Raising a lower bound with dressed operators: one C–H σ bond and one C–O σ bond of hydroxyacetone with its C4–O5 bond stretched to 1.95 Å

Hydroxyacetone (C₃H₆O₂, SMILES CC(=O)CO, with its heavy atoms numbered from the left), with its C4–O5 bond stretched from 1.40 to 1.95 Å. Bond lengths in Å: C4–H9 1.10. We keep 4 electrons in 4 atom-centred combinations of RHF/6-31G orbitals, and freeze the other 36. They are 1 = sp(C4→H9), 2 = s(H9), 3 = sp(C4→O5), 4 = p(O5→C4).

Let a_p and b_p remove an up and a down electron from orbital p, and E_pq = a_p†a_q + b_p†b_q. Then H = Σ h_pq E_pq + ½ Σ (pq|rs) (E_pq E_rs − δ_qr E_ps) is defined by these rounded integrals, with h_pq = h_qp and (pq|rs) = (qp|rs) = (rs|pq). Any others are set to zero. That can drop small repulsion integrals, apart from their mean field, which we add to h. With that and the rounding, this H is only a model of the active space. Energies are in millihartree.
h11 = −1813, h22 = −1438, h33 = −1712, h44 = −1534, h12 = −417, h13 = −107, h14 = −17, h23 = −1, h24 = −16, h34 = −154
(11|11) = 797, (11|22) = 490, (11|33) = 611, (11|44) = 285, (22|22) = 818, (22|33) = 363, (22|44) = 213, (33|33) = 675, (33|44) = 362, (44|44) = 822
(12|12) = 13, (13|13) = 64, (23|23) = 6, (34|34) = 9
(11|12) = 3, (11|13) = 15, (11|14) = 5, (11|34) = −17, (22|12) = 24, (22|13) = 6, (22|14) = 4, (22|23) = −26, (22|24) = −3, (22|34) = −6, (33|12) = −15, (33|13) = 28, (33|23) = 15, (33|34) = −2, (44|12) = −3, (44|13) = 24, (44|14) = −8, (44|23) = 11, (44|34) = −13
(12|13) = 2, (12|23) = −3, (13|14) = −5, (13|34) = 4

E₀ is the lowest energy of this finite-basis H for 4 electrons with total spin 0. ⟨H⟩ is linear in the moments γ_pq = ⟨E_pq⟩ and Γ(pq|rs) = ⟨E_pq E_rs⟩ − δ_qr γ_ps, the spin-free one- and two-electron reduced density matrices (RDMs). As H is real, we can take the state to be real, with γ_pq = γ_qp and Γ(pq|rs) = Γ(rs|pq) = Γ(qp|sr). Minimizing ⟨H⟩ over all values of the moments that meet a chosen set of necessary conditions is a semidefinite program, and gives a lower bound (the variational 2-RDM method, or bootstrap).

Our operators are the excitations E_pq, the triplet excitations M_pq = √6 b_p†a_q, the singlet pairs S_pq = b_q a_p + b_p a_q, the triplet pairs T_pq = √6 a_q a_p, the hole pairs S† and T†, and c_p = √2 a_p and c†. The square roots only clear fractions. Averaging a state over all directions of its spin leaves γ and Γ unchanged, so we always do so, for trial states too. Then γ and Γ determine the averages of our operators' products, through ⟨a_p†a_q⟩ = γ_pq/2, ⟨a_p†b_r†b_s a_q⟩ = [2Γ(pq|rs) + Γ(ps|rq)]/6 and ⟨a_p†a_r†a_s a_q⟩ = [Γ(pq|rs) − Γ(ps|rq)]/6, and the same with a and b exchanged.

The N-representability conditions that we impose are:
- Sum rules, two for the number of electrons and one for the total spin: Σ γ_pp = 4, Σ_r Γ(pq|rr) = 3γ_pq and Σ_r Γ(pr|rq) = 0.
- The square O†O has ⟨O†O⟩ ≥ 0 for every real combination O of the operators in a chosen basis, so that their moment matrix ⟨A†B⟩ is positive semidefinite. It has a block for each type of operator, and the constant 1 counts as type E. Complete blocks give the P (S, T), Q (S†, T†) and G (E, M) conditions.

For a cubic operator O, the three-body terms cancel in the anticommutator {O†, O} = O†O + OO†, which we take as its square. So ⟨{O†, O}⟩ ≥ 0 is one more condition on the same moments (Erdahl). Cubic operators in the basis get blocks of their own, with entries ⟨{A†, B}⟩. The blocks Ec and Ma hold the products E_pq c_r (spin 1/2) and M_pq a_r (spin 3/2), and if complete they give the T2 condition. Sc and Ta hold S_pq c_r (spin 1/2) and T_pq a_r (spin 3/2), and give T1. Not all are independent, as S_pq c_r + S_qr c_p + S_rp c_q = 0.

This H is small enough to diagonalize, so we do that first. To make a trial state, we take the main kets of the exact lowest state, and optimize and round their amplitudes. This trial state, which we don't normalize, gives an upper bound. In its kets, pq creates the singlet pair a_p†b_q† + a_q†b_p†, and pp creates a_p†b_p†.
ψ = 200|12 34⟩ + 186|11 34⟩ + 175|11 44⟩ + 166|12 44⟩ + 140|22 34⟩ + 107|22 44⟩ + 85|12 33⟩ + 76|11 33⟩ + 66|22 33⟩ − 12|11 24⟩ + 10|13 24⟩ − 9|33 44⟩ + 6|14 22⟩ − 5|24 33⟩ − 3|11 23⟩ − 3|13 44⟩ − 2|11 22⟩
Its energy is U ≈ −5134.123, and its correlation energy, counted from the determinant of its most occupied natural orbitals, is 60. The orbitals hold 1.13, 0.87, 0.81 and 1.19 electrons. By the gap we mean U minus the lower bound, and by a gain or loss a rise or fall of the lower bound. We also use E₀ to judge our progress and decide when to stop.

We start with every linear and quadratic operator in the basis. The bound is then −5135.870.

The solver's cost grows with the size of the moment matrix, so here we add dressed operators: fixed combinations of up to 7 terms, each of which takes only one row. To find candidates, we take the matrix that each cubic block would have if it were complete, as 1 − θ times its value at the minimizer plus θ times its value in ψ. We search it for small submatrices with a negative eigenvalue, and round the lowest eigenvectors of the most promising. There are three ways to use each: imposing only its own square, adding it to the basis as one operator, so that it can mix with the others in its block, and adding each of its terms separately. Each way includes the one before. At each step we try each candidate as one operator, and keep the one that gains most. Afterwards we compare the three ways for the winner and a random sample of the others. Choices are made before rounding, and ties or very near ties are broken arbitrarily. Gains, losses and computed bounds follow from the rounded gaps, so a very small gain or loss shows as zero. Moments, matrix entries, weights and other diagnostics are each rounded from unrounded values, so they can disagree in the last digits, or show as zero when small. Numbers are computed in floating point unless they are called proved. Proved bounds are rounded outwards, and the windows between them come from the printed numbers, as do percentages. By the minimizer we mean the optimal moments, taken near their analytic centre if they aren't unique.

The dual solution is a certificate: it writes ⟨H⟩ as the bound plus nonnegative terms, such as weighted squares. A term's slack is its value in ψ, so the slacks add up to the gap and show where the bound, or ψ, falls short. In a tight certificate, an operator's square can therefore have a large weight only if the operator nearly annihilates ψ. A certificate's split into squares isn't unique, so squares that we quote in different places can come from different splits. If a square averages to −v at the minimizer, forcing it up to zero should raise the bound by about kv²/2, where k is its stiffness. A new operator often gains more than that, since it allows other squares too. One extra solve gives the stiffness of every square: 1/k = gᵀ(∇²Φ)⁻¹g, where g is the gradient of that average with respect to the independent moments, and Φ = −μ Σ log det is the interior-point solver's barrier, summed over the blocks and scalar inequalities, at the central path's point with μ = gap/200.

Step 1. The gap is 1.747. We try 15 candidates, and show 5.
Slack in each block or other part of the certificate, leaving out any that rounds to zero: E 0.85, M 0.33, S 0.13, S† 0.22, T 0.11, T† 0.11.
The off-diagonal moments that lower the minimizer's energy most, relative to ψ, are Γ(13|31) = −0.495 (−0.477 in ψ; coefficient 64 in ⟨H⟩, counting every term with this moment), Γ(13|13) = −0.013 (−0.008 in ψ; coefficient 64 in ⟨H⟩), Γ(13|14) = 0.027 (0.007 in ψ; coefficient −10 in ⟨H⟩) and Γ(11|34) = 1.0018 (0.9989 in ψ; coefficient −34 in ⟨H⟩).
The minimizer has Γ(14|41) = −0.637 (−0.653 in ψ; coefficient 0 in ⟨H⟩) and Γ(12|21) = 0.582 (0.577 in ψ; coefficient 13 in ⟨H⟩). For A = M11a4 and B = M22a4,
⟨{A†, A}⟩ = 3γ11 − 3Γ(11|11) − Γ(11|44) − 2Γ(14|41) = 1.6517
⟨{A†, B}⟩ = −Γ(11|22) − 2Γ(12|21) = −1.7498, ⟨{B†, B}⟩ = 3γ22 − 3Γ(22|22) − Γ(22|44) − 2Γ(24|42) = 1.8477
So O = A + 0.95B has ⟨{O†, O}⟩ = −0.0054, against 0.0016 in ψ.
θ | O | ⟨{O†, O}⟩ | in ψ | k | kv²/2 | gain from its square | as one operator | as separate terms
0 | M33a4 − 0.6 M11a4 + 0.4 M12a3 − 0.4 M22a4 + 0.25 M21a3 + 0.1 M11a3 | −0.023 | 0.0026 | 3200 | 0.85 | 0.687 | 0.687 | 0.751
0.7 | M33a4 − 0.6 M11a4 − 0.4 M22a4 + 0.34 M12a3 + 0.2 M21a3 + 0.1 M11a3 | −0.024 | 0.0023 | 3300 | 1.0 | 0.711 | 0.711 | 0.751
0 | M11a4 + 0.95 M22a4 | −0.0054 | 0.0016 | 38000 | 0.55 | 0.421 | 0.421 | 0.421
0 | S13c2 − 0.6 S23c1 + 0.5 S11c4 − 0.4 S22c4 + 0.2 S14c2 − 0.1 S11c3 | −0.024 | 0.010 | 1900 | 0.55 | 0.426 | 0.426 | 0.800
0.7 | S13c2 − 0.6 S23c1 + 0.5 S11c4 − 0.4 S33c4 − 0.36 S22c4 + 0.2 S14c2 − 0.1 S11c3 | −0.031 | 0.0026 | 2500 | 1.2 | 0.821 | 0.821 | 0.978
We keep S13c2 − 0.6 S23c1 + 0.5 S11c4 − 0.4 S33c4 − 0.36 S22c4 + 0.2 S14c2 − 0.1 S11c3. To see why S22c4 and S11c4 go together, note that S22c4|22 34⟩ = S11c4|11 34⟩. These kets have amplitudes 140 and 186 in ψ, so they cancel in S22c4 − 0.75 S11c4. Its square averages to 0.17 in ψ, against 1.5 for S22c4 alone.

Step 2. The gap is 0.926. We try 11 candidates, and show 6.
Slack by part: E 0.41, M 0.13, S 0.03, S† 0.12, T 0.06, T† 0.06, Sc 0.12.
θ | O | ⟨{O†, O}⟩ | in ψ | k | kv²/2 | gain from its square | as one operator | as separate terms
0 | E13c4 − 0.66 E14c3 + 0.5 E23c3 + 0.05 E23c4 + 0.04 E14c2 + 0.02 E12c3 + 0.02 E31c4 | −0.0029 | 0.0048 | 9500 | 0.040 | 0.038 | 0.038 | 0.064
0 | M13a4 − 0.8 M11a2 − 0.6 M31a4 − 0.6 M41a3 − 0.25 M41a4 − 0.1 M12a4 | −0.014 | 0.0015 | 2700 | 0.26 | 0.227 | 0.227 | 0.265
0 | S11c2 + S33c2 − 0.7 S44c2 + 0.5 S14c3 + 0.4 S34c2 + 0.1 S11c3 | −0.020 | 0.0074 | 700 | 0.14 | 0.131 | 0.132 | 0.331
0 | S11c2 + 0.5 S33c2 − 0.5 S44c2 + 0.2 S34c2 + 0.1 S11c3 | −0.0070 | 0.0033 | 4900 | 0.12 | 0.088 | 0.092 | 0.199
0.7 | S11c2 + 0.7 S33c2 − 0.66 S44c2 + 0.54 S14c3 − 0.5 S13c4 + 0.27 S34c2 + 0.1 S11c3 | −0.021 | 0.0019 | 1400 | 0.31 | 0.232 | 0.238 | 0.434
0 | S22c1 + S44c1 + 0.8 S13c4 − 0.7 S33c1 + 0.5 S23c4 | −0.023 | 0.0072 | 590 | 0.16 | 0.128 | 0.130 | 0.275
We keep S11c2 + 0.7 S33c2 − 0.66 S44c2 + 0.54 S14c3 − 0.5 S13c4 + 0.27 S34c2 + 0.1 S11c3. Note that S13c4|11 34⟩ = −0.5 S44c2|12 44⟩. These kets have amplitudes 186 and 166 in ψ, so they cancel in S13c4 + 0.56 S44c2. Its square averages to 0.077 in ψ, against 0.62 for S13c4 alone.

Step 3. The gap is 0.688. We try 14 candidates, and show 5.
Terms with most slack, taking at most one from each block: the square of S13c2 − 0.6 S23c1 + 0.5 S11c4 − 0.4 S33c4 + … with weight 45 has 0.16; the square of E22 + 0.35 E12 − 0.27 E21 − 1.37 + … with weight 343 has 0.14; the square of M34 + 0.91 M43 + 0.89 M21 + 0.72 M12 + … with weight 14 has 0.08.
θ | O | ⟨{O†, O}⟩ | in ψ | k | kv²/2 | gain from its square | as one operator | as separate terms
0 | M41a2 + 0.65 M21a4 + 0.55 M12a4 + 0.17 M11a4 + 0.14 M11a3 | −0.0057 | 0.00076 | 2600 | 0.042 | 0.045 | 0.045 | 0.048
0.7 | M41a2 − 0.55 M12a3 − 0.5 M21a3 + 0.5 M21a4 + 0.36 M12a4 + 0.2 M11a4 + 0.04 M42a3 | −0.0078 | 0.00042 | 2600 | 0.079 | 0.075 | 0.075 | 0.153
0.7 | M41a2 + 0.6 M21a4 + 0.5 M12a4 + 0.16 M11a4 + 0.13 M11a3 | −0.0052 | 0.00053 | 3200 | 0.043 | 0.046 | 0.046 | 0.048
0.7 | S44c3 + 0.5 S11c4 − 0.46 S22c4 − 0.44 S22c3 + 0.32 S11c3 − 0.19 S12c3 + 0.03 S34c2 | −0.010 | 0.0008 | 1600 | 0.080 | 0.070 | 0.072 | 0.239
0 | S44c3 + 0.4 S11c4 − 0.34 S22c4 + 0.2 S23c1 − 0.1 S22c3 | −0.0032 | 0.0023 | 3400 | 0.017 | 0.018 | 0.033 | 0.133
We keep M41a2 − 0.55 M12a3 − 0.5 M21a3 + 0.5 M21a4 + 0.36 M12a4 + 0.2 M11a4 + 0.04 M42a3. Note that M12a4|22 34⟩ = −M21a4|11 34⟩. These kets have amplitudes 140 and 186 in ψ, so they cancel in M12a4 + 0.75 M21a4. Its square averages to 0.12 in ψ, against 1.1 for M12a4 alone.

Step 4. The gap is 0.613. We try 12 candidates, and show 5.
The minimizer has Γ(44|44) = 0.5102 (0.5079 in ψ). For A = M11a2, B = M43a4, C = M32a3 and D = M22a3,
⟨{A†, A}⟩ = 3γ11 − 3Γ(11|11) − Γ(11|22) − 2Γ(12|21) = 0.0029
⟨{A†, B}⟩ = 0, ⟨{B†, B}⟩ = 3γ44 − Γ(33|44) − 2Γ(34|43) − 3Γ(44|44) = 0.0052
⟨{A†, C}⟩ = Γ(11|33) + 2Γ(13|31) = −0.065, ⟨{B†, C}⟩ = Γ(23|44) + 2Γ(24|43) = −0.062, ⟨{C†, C}⟩ = 3γ33 − Γ(22|33) − 2Γ(23|32) − 3Γ(33|33) = 1.97
⟨{A†, D}⟩ = Γ(11|23) + 2Γ(12|31) = 0.005, ⟨{B†, D}⟩ = Γ(22|44) + 2Γ(24|42) = −0.063, ⟨{C†, D}⟩ = 3γ23 − 3Γ(22|23) − 3Γ(23|33) = −0.06, ⟨{D†, D}⟩ = 3γ22 − 3Γ(22|22) − Γ(22|33) − 2Γ(23|32) = 1.68
So O = A + B + 0.07C + 0.04D has ⟨{O†, O}⟩ = −0.0023, against 0.0013 in ψ.
θ | O | ⟨{O†, O}⟩ | in ψ | k | kv²/2 | gain from its square | as one operator | as separate terms
0 | E24c3 − 0.65 E23c4 + 0.45 E14c4 − 0.05 E14c3 − 0.04 E11c4 + 0.03 E12c4 + 0.03 E34c3 | −0.00067 | 0.0036 | 8200 | 0.002 | 0.002 | 0.002 | 0.002
0.7 | M33a4 + 0.2 M32a4 + 0.18 M42a3 − 0.09 M11a4 + 0.07 M12a3 + 0.07 M42a4 + 0.03 M11a3 | −0.0018 | 0.00003 | 12000 | 0.019 | 0.021 | 0.022 | 0.059
0 | M11a2 + M43a4 + 0.07 M32a3 + 0.04 M22a3 | −0.0023 | 0.0013 | 11000 | 0.029 | 0.026 | 0.030 | 0.037
0.7 | S33c2 − 0.8 S24c3 − 0.6 S11c2 − 0.6 S44c2 − 0.3 S34c1 − 0.04 S11c4 + 0.04 S22c3 | −0.0065 | 0.00018 | 2200 | 0.046 | 0.043 | 0.058 | 0.222
0.7 | S33c2 − 0.8 S24c3 − 0.64 S44c2 − 0.27 S34c1 + 0.06 S22c3 − 0.03 S11c4 | −0.0048 | 0.00045 | 3900 | 0.045 | 0.045 | 0.071 | 0.176
We keep S33c2 − 0.8 S24c3 − 0.64 S44c2 − 0.27 S34c1 + 0.06 S22c3 − 0.03 S11c4. Note that (S33c2)†|11 44⟩ = (S34c1)†|12 34⟩. These kets have amplitudes 175 and 200 in ψ, so they cancel in the adjoint of S33c2 − 0.88 S34c1. Its square averages to 0.40 in ψ, against 1.5 for S33c2 alone.

Step 5. The gap is 0.542. We try 10 candidates, and show 6.
The minimizer has Γ(11|33) = 0.883 (0.895 in ψ) and γ44 = 1.195 (1.190 in ψ). For A = S22c1, B = S13c4, C = S33c1 and D = S44c1,
⟨{A†, A}⟩ = 8 − 4γ11 − 8γ22 + 4Γ(11|22) + 4Γ(22|22) = 0.0011
⟨{A†, B}⟩ = −2Γ(23|24) = −0.0139, ⟨{B†, B}⟩ = 4 − 2γ11 − 2γ33 − 2γ44 + 2Γ(11|33) + Γ(11|44) + 2Γ(13|31) + Γ(33|44) = 0.605
⟨{A†, C}⟩ = 4Γ(23|23) = −0.0193, ⟨{B†, C}⟩ = 2γ34 + 2Γ(13|41) − 2Γ(33|34) = 0.1652, ⟨{C†, C}⟩ = 8 − 4γ11 − 8γ33 + 4Γ(11|33) + 4Γ(33|33) = 1.082
⟨{A†, D}⟩ = 4Γ(24|24) = −0.0147, ⟨{B†, D}⟩ = 2γ34 − 2Γ(11|34) − 2Γ(13|41) − 2Γ(34|44) = −0.3991, ⟨{C†, D}⟩ = 4Γ(34|34) = 1.0133, ⟨{D†, D}⟩ = 8 − 4γ11 − 8γ44 + 4Γ(11|44) + 4Γ(44|44) = 1.490
So O = A + 0.4B − 0.4C + 0.4D has ⟨{O†, O}⟩ = −0.0029, against 0.0017 in ψ.
θ | O | ⟨{O†, O}⟩ | in ψ | k | kv²/2 | gain from its square | as one operator | as separate terms
0 | M33a4 − 0.16 M21a3 − 0.1 M12a3 − 0.08 M11a4 + 0.02 M21a4 | −0.0015 | 0.00074 | 26000 | 0.029 | 0.025 | 0.027 | 0.039
0 | M11a2 + 0.5 M31a2 + 0.2 M41a3 + 0.17 M32a3 + 0.03 M11a4 | −0.0026 | 0.0010 | 11000 | 0.037 | 0.037 | 0.039 | 0.050
0 | S13c2 − 0.8 S23c1 − 0.3 S11c2 + 0.18 S22c4 − 0.1 S11c4 − 0.03 S44c2 | −0.0049 | 0.00075 | 4900 | 0.059 | 0.047 | 0.056 | 0.130
0 | S13c2 − 0.76 S23c1 + 0.1 S22c4 | −0.0027 | 0.0012 | 6600 | 0.024 | 0.019 | 0.051 | 0.061
0 | S13c4 − 0.63 S14c3 + 0.5 S33c4 + 0.2 S44c2 − 0.06 S13c2 | −0.0038 | 0.0023 | 4600 | 0.033 | 0.032 | 0.033 | 0.071
0 | S22c1 + 0.4 S13c4 − 0.4 S33c1 + 0.4 S44c1 | −0.0029 | 0.0017 | 5600 | 0.024 | 0.019 | 0.023 | 0.076
We keep S13c2 − 0.8 S23c1 − 0.3 S11c2 + 0.18 S22c4 − 0.1 S11c4 − 0.03 S44c2. Note that (S13c2)†|12 34⟩ = (S23c1)†|12 34⟩ and (S13c2)†|13 24⟩ = −2 (S23c1)†|12 34⟩. In ψ, |12 34⟩ and |13 24⟩ have amplitudes 200 and 10, so they cancel in the adjoint of S13c2 − 0.9 S23c1. Its square averages to 0.0034 in ψ, against 0.52 for S13c2 alone.

Step 6. The gap is 0.486. We try 13 candidates, and show 5.
θ | O | ⟨{O†, O}⟩ | in ψ | k | kv²/2 | gain from its square | as one operator | as separate terms
0.7 | M42a3 + 0.64 M32a4 − 0.5 M41a2 + 0.3 M42a4 − 0.27 M41a4 + 0.13 M41a3 | −0.0026 | 0.00032 | 5300 | 0.018 | 0.018 | 0.020 | 0.037
0 | M23a4 + 0.27 M32a4 + 0.2 M42a3 − 0.16 M31a4 − 0.02 M12a4 | −0.0015 | 0.00040 | 22000 | 0.025 | 0.023 | 0.023 | 0.038
0 | M23a4 + 0.47 M42a3 + 0.46 M32a4 + 0.14 M42a4 + 0.13 M41a3 | −0.0021 | 0.0012 | 7800 | 0.017 | 0.015 | 0.016 | 0.026
0 | S44c1 − 0.7 S33c1 + 0.5 S14c3 − 0.3 S34c2 − 0.2 S33c2 | −0.0033 | 0.00054 | 2200 | 0.012 | 0.012 | 0.035 | 0.114
0.7 | S44c1 − 0.67 S33c1 + 0.54 S14c3 − 0.5 S44c3 − 0.25 S34c2 − 0.17 S44c2 + 0.02 S23c1 | −0.0050 | 0.00037 | 1800 | 0.023 | 0.022 | 0.024 | 0.143
We keep S44c1 − 0.7 S33c1 + 0.5 S14c3 − 0.3 S34c2 − 0.2 S33c2.

Step 7. The gap is 0.451. We try 10 candidates, and show 5.
Terms with most slack: the square of E22 + 0.52 E12 − 0.37 E21 − 0.7 + … with weight 234 has 0.11; the square of S13c2 − 0.66 S23c1 + 0.33 S11c4 − 0.28 S33c4 + … with weight 46 has 0.10; the square of S44† + S34† + 0.64 S33† − 0.25 S12† + … with weight 71 has 0.037.
θ | O | ⟨{O†, O}⟩ | in ψ | k | kv²/2 | gain from its square | as one operator | as separate terms
0 | M31a2 + 0.6 M23a4 + 0.6 M33a4 + 0.45 M32a4 + 0.4 M42a3 − 0.16 M32a3 − 0.03 M12a4 | −0.0029 | 0.00084 | 5100 | 0.021 | 0.019 | 0.020 | 0.116
0.7 | M43a4 − 0.14 M41a3 − 0.12 M32a4 − 0.11 M42a3 + 0.1 M22a3 − 0.08 M21a4 + 0.032 M22a4 | −0.0010 | 0.00005 | 18000 | 0.009 | 0.009 | 0.009 | 0.026
0 | S22c1 + 0.7 S33c4 − 0.6 S24c1 + 0.53 S14c2 + 0.45 S13c4 − 0.4 S14c3 − 0.1 S33c2 | −0.0033 | 0.0037 | 1500 | 0.008 | 0.008 | 0.045 | 0.249
0 | S22c1 + 0.5 S33c4 − 0.1 S14c3 − 0.1 S33c2 + 0.02 S14c2 | −0.0016 | 0.00040 | 41000 | 0.052 | 0.061 | 0.113 | 0.197
0 | S33c4 − 0.07 S24c3 − 0.05 S23c1 + 0.03 S13c4 + 0.03 S22c3 | −0.00089 | 0.0013 | 34000 | 0.013 | 0.013 | 0.028 | 0.099
We keep S22c1 + 0.5 S33c4 − 0.1 S14c3 − 0.1 S33c2 + 0.02 S14c2.

Step 8. The gap is 0.338. We try 10 candidates, and show 5.
Slack by part: E 0.082, M 0.022, S 0.031, S† 0.043, T 0.022, T† 0.022, Ma 0.001, Sc 0.115.
θ | O | ⟨{O†, O}⟩ | in ψ | k | kv²/2 | gain from its square | as one operator | as separate terms
0.7 | M33a4 − 0.7 M41a2 + 0.6 M13a4 + 0.56 M21a4 + 0.5 M12a4 + 0.16 M12a3 + 0.1 M11a3 | −0.0033 | 0.00016 | 2100 | 0.011 | 0.008 | 0.015 | 0.030
0.7 | S23c1 − 0.91 S22c3 − 0.9 S13c2 + 0.85 S11c3 − 0.33 S14c2 − 0.19 S11c4 + 0.02 S34c1 | −0.0062 | 0.00075 | 300 | 0.006 | 0.004 | 0.012 | 0.129
0 | S13c2 − 0.9 S22c1 − 0.9 S23c1 + 0.2 S33c1 − 0.13 S34c2 | −0.0031 | 0.0028 | 2800 | 0.013 | 0.012 | 0.046 | 0.120
0 | S22c3 − 0.93 S11c3 + 0.3 S14c2 − 0.3 S23c1 + 0.14 S11c4 | −0.0011 | 0.00080 | 5000 | 0.003 | 0.003 | 0.014 | 0.087
0 | S22c1 − 0.57 S23c4 + 0.45 S33c2 − 0.442 S44c2 − 0.13 S44c1 | −0.00029 | 0.0019 | 11000 | <0.001 | 0.000 | 0.031 | 0.127
We keep S13c2 − 0.9 S22c1 − 0.9 S23c1 + 0.2 S33c1 − 0.13 S34c2.

Step 9. The gap is 0.292. We try 10 candidates, and show 4.
Terms with most slack: the square of E11 − 0.71 E12 + 0.5 E21 − 0.82 + … with weight 243 has 0.06; the square of S13c2 − 0.72 S23c1 + 0.24 S11c4 − 0.19 S33c2 + … with weight 42 has 0.06; the square of S44† + 0.93 S34† + 0.57 S33† − 0.13 S12† + … with weight 85 has 0.031.
θ | O | ⟨{O†, O}⟩ | in ψ | k | kv²/2 | gain from its square | as one operator | as separate terms
0 | M23a4 − 0.7 M31a2 + 0.32 M41a3 + 0.26 M31a4 − 0.16 M31a3 | −0.0011 | 0.00032 | 55000 | 0.033 | 0.030 | 0.036 | 0.054
0 | S22c3 − S23c1 − 0.94 S11c3 + 0.9 S13c2 + 0.37 S14c2 + 0.2 S11c4 + 0.05 S14c3 | −0.0060 | 0.0020 | 290 | 0.005 | 0.004 | 0.013 | 0.146
0 | S22c3 − 0.94 S11c3 − 0.9 S23c1 + 0.8 S13c2 + 0.36 S14c2 + 0.2 S11c4 | −0.0034 | 0.0029 | 350 | 0.002 | 0.002 | 0.008 | 0.125
0.7 | S11c4 + 0.9 S14c2 − 0.88 S22c4 − 0.68 S24c1 + 0.35 S13c2 − 0.17 S11c3 − 0.04 S33c2 | −0.0056 | 0.0017 | 610 | 0.010 | 0.006 | 0.057 | 0.157
We keep S11c4 + 0.9 S14c2 − 0.88 S22c4 − 0.68 S24c1 + 0.35 S13c2 − 0.17 S11c3 − 0.04 S33c2.

Step 10. The gap is 0.235. We try 11 candidates, and show 5.
The minimizer has γ23 = −0.0208 (−0.0183 in ψ; coefficient −2 in ⟨H⟩) and Γ(33|33) = 0.1319 (0.1290 in ψ). For A = M33a4, B = M21a2, C = M23a4 and D = M11a4,
⟨{A†, A}⟩ = 3γ33 − 3Γ(33|33) − Γ(33|44) − 2Γ(34|43) = 0.00413
⟨{A†, B}⟩ = 0, ⟨{B†, B}⟩ = 3γ22 − Γ(11|22) − 2Γ(12|21) − 3Γ(22|22) = 0.0070
⟨{A†, C}⟩ = 3γ23 − 3Γ(23|33) − 2Γ(23|44) − Γ(24|43) = −0.00127, ⟨{B†, C}⟩ = Γ(13|24) − Γ(14|23) = −0.00212, ⟨{C†, C}⟩ = 3γ22 − 2Γ(22|33) − 2Γ(22|44) − Γ(23|32) − Γ(24|42) + Γ(33|44) − Γ(34|43) = 0.0023
⟨{A†, D}⟩ = −Γ(11|33) − 2Γ(13|31) = 0.0666, ⟨{B†, D}⟩ = −2Γ(12|24) − Γ(14|22) = 0.0594, ⟨{C†, D}⟩ = −Γ(11|23) − 2Γ(12|31) = −0.0161, ⟨{D†, D}⟩ = 3γ11 − 3Γ(11|11) − Γ(11|44) − 2Γ(14|41) = 1.67
So O = A + 0.6B + 0.6C − 0.06D has ⟨{O†, O}⟩ = −0.00067, against 0.00069 in ψ.
θ | O | ⟨{O†, O}⟩ | in ψ | k | kv²/2 | gain from its square | as one operator | as separate terms
0 | M23a4 + 0.9 M21a2 + 0.9 M33a4 − 0.5 M11a4 − 0.41 M22a4 − 0.06 M12a4 − 0.03 M21a4 | −0.0023 | 0.00092 | 6000 | 0.016 | 0.014 | 0.014 | 0.024
0.7 | M11a2 + 0.4 M43a4 + 0.14 M41a3 + 0.13 M32a3 + 0.02 M12a3 − 0.02 M31a3 | −0.00046 | 0.000038 | 61000 | 0.006 | 0.006 | 0.006 | 0.010
0 | M33a4 + 0.6 M21a2 + 0.6 M23a4 − 0.06 M11a4 | −0.00067 | 0.00069 | 26000 | 0.006 | 0.006 | 0.006 | 0.008
0 | S22c1 + 0.4 S33c2 − 0.34 S13c2 + 0.34 S23c1 + 0.33 S34c2 − 0.32 S44c2 − 0.23 S44c1 | −0.0015 | 0.00026 | 22000 | 0.025 | 0.022 | 0.039 | 0.115
0.7 | S24c1 − 0.77 S14c2 + 0.32 S44c2 − 0.23 S33c2 + 0.16 S23c4 + 0.08 S22c3 − 0.07 S23c1 | −0.0022 | 0.00009 | 6100 | 0.015 | 0.015 | 0.023 | 0.103
We keep S22c1 + 0.4 S33c2 − 0.34 S13c2 + 0.34 S23c1 + 0.33 S34c2 − 0.32 S44c2 − 0.23 S44c1.

Step 11. The gap is 0.196. We try 12 candidates, and show 6.
Terms with most slack: the square of E11 − 0.71 E12 + 0.51 E21 − 0.84 + … with weight 240 has 0.06; the square of S44† + 0.92 S34† + 0.56 S33† + 0.17 S13† + … with weight 96 has 0.028; the square of S12 + 0.68 S13 − 0.61 S23 − 0.61 S11 + … with weight 32 has 0.022.
θ | O | ⟨{O†, O}⟩ | in ψ | k | kv²/2 | gain from its square | as one operator | as separate terms
0 | M13a4 + M43a4 + 0.34 M31a4 − 0.2 M32a4 − 0.18 M32a3 + 0.06 M22a3 | −0.0022 | 0.00065 | 5300 | 0.013 | 0.012 | 0.013 | 0.015
0 | M31a2 + M43a4 − 0.13 M41a3 − 0.06 M42a3 + 0.05 M22a3 | −0.00071 | 0.0012 | 14000 | 0.004 | 0.003 | 0.004 | 0.006
0 | M43a4 − 0.09 M11a3 − 0.07 M41a3 − 0.06 M21a4 − 0.03 M12a3 | −0.00032 | 0.00066 | 46000 | 0.002 | 0.002 | 0.004 | 0.005
0.7 | S11c2 − 0.7 S24c1 + 0.57 S14c2 − 0.38 S13c4 − 0.21 S33c2 − 0.13 S33c1 − 0.12 S44c2 | −0.0029 | 0.00021 | 4100 | 0.017 | 0.019 | 0.029 | 0.072
0.7 | S11c2 − 0.6 S24c1 + 0.5 S14c2 − 0.34 S13c4 − 0.3 S33c2 − 0.19 S33c1 | −0.0022 | 0.00040 | 5000 | 0.012 | 0.013 | 0.022 | 0.062
0 | S33c4 + 0.27 S44c1 + 0.26 S24c3 − 0.16 S44c2 − 0.06 S13c2 | −0.0010 | 0.0013 | 11000 | 0.006 | 0.004 | 0.019 | 0.060
We keep S11c2 − 0.7 S24c1 + 0.57 S14c2 − 0.38 S13c4 − 0.21 S33c2 − 0.13 S33c1 − 0.12 S44c2.

Step 12. The gap is 0.167. We try 6 candidates, and show 4.
Slack by part: E 0.058, M 0.020, S 0.018, S† 0.032, Sc 0.039.
θ | O | ⟨{O†, O}⟩ | in ψ | k | kv²/2 | gain from its square | as one operator | as separate terms
0 | M41a2 + 0.7 M11a2 − 0.53 M12a4 − 0.52 M21a4 − 0.08 M11a4 + 0.08 M21a3 + 0.02 M32a3 | −0.0011 | 0.00026 | 11000 | 0.007 | 0.006 | 0.007 | 0.017
0.7 | M41a2 − 0.59 M21a4 − 0.57 M12a4 + 0.34 M11a2 + 0.2 M21a3 + 0.139 M12a3 − 0.126 M11a4 | −0.00088 | 0.00017 | 12000 | 0.005 | 0.004 | 0.004 | 0.013
0.7 | M41a2 + 0.3 M11a2 + 0.22 M21a3 + 0.215 M12a3 − 0.11 M22a3 + 0.034 M21a4 | −0.00029 | 0.000040 | 39000 | 0.002 | 0.001 | 0.001 | 0.005
0 | S44c3 − 0.55 S11c3 − 0.53 S13c4 + 0.53 S22c3 + 0.5 S14c3 − 0.17 S13c2 + 0.07 S22c4 | −0.0017 | 0.00056 | 5500 | 0.008 | 0.007 | 0.014 | 0.060
We keep S44c3 − 0.55 S11c3 − 0.53 S13c4 + 0.53 S22c3 + 0.5 S14c3 − 0.17 S13c2 + 0.07 S22c4.

Step 13. The gap is 0.153. We try 4 candidates.
θ | O | ⟨{O†, O}⟩ | in ψ | k | kv²/2 | gain from its square | as one operator | as separate terms
0 | M12a3 + M12a4 + 0.96 M21a4 − 0.9 M31a2 + 0.76 M21a3 + 0.32 M11a3 − 0.04 M31a4 | −0.0017 | 0.00043 | 11000 | 0.016 | 0.012 | 0.016 | 0.019
0.7 | M12a3 + 0.845 M12a4 + 0.81 M21a3 + 0.81 M21a4 − 0.6 M31a2 + 0.31 M11a3 + 0.036 M41a3 | −0.00088 | 0.00021 | 22000 | 0.009 | 0.007 | 0.007 | 0.015
0 | S33c4 + 0.95 S11c3 − 0.94 S11c4 − 0.92 S22c3 + 0.7 S22c4 + 0.31 S12c4 − 0.05 S33c2 | −0.0018 | 0.00082 | 5500 | 0.009 | 0.007 | 0.026 | 0.056
0.7 | S11c4 − 0.86 S11c3 + 0.81 S22c3 − 0.81 S22c4 + 0.57 S14c2 − 0.54 S33c4 + 0.02 S44c2 | −0.0011 | 0.00027 | 13000 | 0.008 | 0.006 | 0.019 | 0.056
We keep S33c4 + 0.95 S11c3 − 0.94 S11c4 − 0.92 S22c3 + 0.7 S22c4 + 0.31 S12c4 − 0.05 S33c2.

With 13 dressed operators, the bound is −5134.250 and the gap is 0.127. We stop here to keep the program small. The operators' squares alone would leave a gap of 0.459, and their separate terms (29 operators) would leave 0.091.
For comparison, a greedy search with up to 13 plain operators picks these, with the gap after each: M11a4 and M22a4 → 1.326; M21a3 → 1.118; M31a2 and M41a4 → 0.883; M12a4 → 0.695; M21a2 → 0.627; M23a4 → 0.531; M13a4 → 0.434; M31a4 and M42a3 → 0.291; M32a3 → 0.263; M32a4 → 0.176.

Completing every cubic block would leave a gap of 0.027.

The sum-of-squares certificate for the conditions that we chose, rounded to rational numbers and verified in exact arithmetic, proves E₀ ≥ −5134.250. These are some of its main squares:
weight | operator | slack
156 | E11 − 0.66 E12 + 0.5 E33 − 1.09 + … | 0.037
145 | S12 − 0.67 S22 − 0.54 S11 − 0.07 S33 + … | 0.007
73 | S12† + 0.7 S11† + 0.52 S22† + 0.19 S13† + … | 0.009
72 | S44† + 0.95 S34† + 0.6 S33† + 0.22 S13† + … | 0.021
46 | S33 − 0.8 S34 + 0.42 S44 − 0.35 S13 + … | 0.012
14 | M22 + 0.63 M44 + 0.61 M12 − 0.6 M21 + … | 0.002
The operator E11 − 1.1 E12 takes an electron from the antibonding combination of sp(C4→H9) and s(H9), φ1 − 1.1φ2 (where φ_p is orbital p), which holds only 0.02 electrons. So its square averages to only 0.054 in ψ, against 1.7 for E11 alone.

With the trial state, we have proved −5134.250 ≤ E₀ ≤ −5134.122, a window of 0.128, or 0.21% of ψ's correlation energy. Our earlier diagonalization gave E₀ ≈ −5134.149, so the lower bound is off by 0.101 and the upper by 0.027.